7 to 69 fermions held together by an exponential well

N identical fermions move in the three-dimensional continuum at zero total momentum, with H = Σpᵢ²/2m + Σv(rᵢⱼ) over all pairs and v(r) = −12 exp(−r). Units are ħ = m = 1. They have two spin states. Bound the bottom E of the spectrum when these hold 4 + 3, 9 + 3 or 35 + 34 particles.

Bounds are rounded outwards (lower ones down, upper ones up), with each boson energy in the summary rounded up. Gaps come from the printed numbers.

Pairs. At zero total momentum H is the sum over pairs of ap² + v with a = 2/N (Hall–Post), so an even pair is above that operator's lowest even level, and an odd pair above its lowest odd one (0 if there is none). Even pairs outnumber odd ones by at most Σ(column − row) over the Young diagram whose columns are the spin populations.
Stars. H is also half the sum, over each choice of a central particle, of the others moving independently around it in ap² + v with a = 1/(N − 1) (Lévy-Leblond). They must fill its levels by Pauli's rule. Let Fₙ be the sum of the lowest n states; labels such as 1p count the levels within a partial wave. A spin state with n particles then contributes [(N − n)Fₙ + nFₙ₋₁]/2.
Upper bounds come from determinants of oscillator orbitals, the lowest being exp(−r²/2s), filled in the order x, y, z, xx, xy, xz, yy, …. With Q quanta, their internal kinetic energy is (Q + (3/2)(N − 1))/2s, and their potential energy is a sum of Talmi integrals Iₖ, the means of v in the densities r²ᵏ exp(−r²/2s). As v is concave in r², any tangent α + λr² lies above it, and that solvable problem bounds E from the same side (envelope theory).

N = 4 + 3. At a = 2/7 the even and odd levels are at least −5.347 and −3.141. The diagram gives −6, so on average at least 13.5 of the 21 pairs are odd, and E ≥ 7.5 × (−5.347) + 13.5 × (−3.141) ≥ −82.6. At a = 1/6 the lowest states are at or above −6.249 (1s) and −4.225 (1p ×3), so E ≥ 1.5 F₄ + 4 F₃ + 1.5 F₂ = 1.5 × (−18.924) + 4 × (−14.699) + 1.5 × (−10.474) ≥ −102.9. The determinant has Q = 5 and ⟨H⟩ = 7/s + 6I₀ + (25/2)I₁ + (5/2)I₂. At s = 0.165, I₀, I₁, … ≈ −6.504, −5.251, −4.421, so ⟨H⟩ ≈ 42.42 − 115.71 and E ≤ −73.2. The tangent at r = 0.846 has α ≈ −7.3278 and λ ≈ 3.0435, so E ≤ 21α + 14√(14λ) ≤ −62.4.

N = 9 + 3. At a = 1/6 the even and odd levels are at least −6.249 and −4.225. The diagram gives −36, so at least 51 of the 66 pairs are odd, and E ≥ 15 × (−6.249) + 51 × (−4.225) ≥ −309.3. At a = 1/11 the lowest states are at or above −7.155 (1s), −5.363 (1p ×3), −4.380 (2s) and −3.983 (1d ×5), so E ≥ 1.5 F₉ + 4.5 F₈ + 4.5 F₃ + 1.5 F₂ = 1.5 × (−43.556) + 4.5 × (−39.573) + 4.5 × (−17.881) + 1.5 × (−12.518) ≥ −342.7. The determinant has Q = 15 and ⟨H⟩ = 15.75/s + (21/2)I₀ + (177/4)I₁ − 12I₂ + (93/4)I₃. At s = 0.119, I₀, I₁, … ≈ −7.102, −5.920, −5.115, −4.511, so ⟨H⟩ ≈ 132.4 − 380.0 and E ≤ −247.6. The tangent at r = 0.797 has α ≈ −7.563 and λ ≈ 3.393, so E ≤ 66α + 31.5√(24λ) ≤ −214.9.

N = 35 + 34. At a = 2/69 the even and odd levels are at least −8.548 and −7.190. The diagram gives −1122, so at least 1734 of the 2346 pairs are odd, and E ≥ 612 × (−8.548) + 1734 × (−7.190) ≥ −17699. At a = 1/68 the lowest states are at or above −9.197 (1s), −8.067 (1p ×3), −7.355 (2s), −7.139 (1d ×5), −6.569 (2p ×3), −6.340 (1f ×7), −6.009 (3s), −5.864 (2d ×5) and −5.635 (1g ×9), so E ≥ 17 F₃₅ + 35 F₃₄ + 17 F₃₃ = 17 × (−226.579) + 35 × (−220.944) + 17 × (−215.309) ≥ −15246. The determinant has Q = 206 and ⟨H⟩ = 154/s + ⟨V⟩. At s = 0.0368, ⟨H⟩ ≈ 4185 − 16745 and E ≤ −12560. The tangent at r = 0.557 has α ≈ −8.790 and λ ≈ 6.172, so E ≤ 2346α + 308√(138λ) ≤ −11632.

Summary. The first bound puts every pair in the even level. The gap is between the best lower bound and the upper one, relative to the size of the lower bound.
N | no Pauli rule | parity | stars | upper bound | gap
4 + 3 | −112.3 | −82.6 | −102.9 | −73.2 | 11% (parity)
9 + 3 | −412.5 | −309.3 | −342.7 | −247.6 | 20% (parity)
35 + 34 | −20054 | −17699 | −15246 | −12560 | 18% (stars)
Subtracting the energy of a Gaussian state of as many bosons proves that antisymmetry costs at least −82.6 + 111.3 = 28.7 for N = 7, −309.3 + 410.1 = 100.8 for N = 12 and −15246 + 20016 = 4770 for N = 69.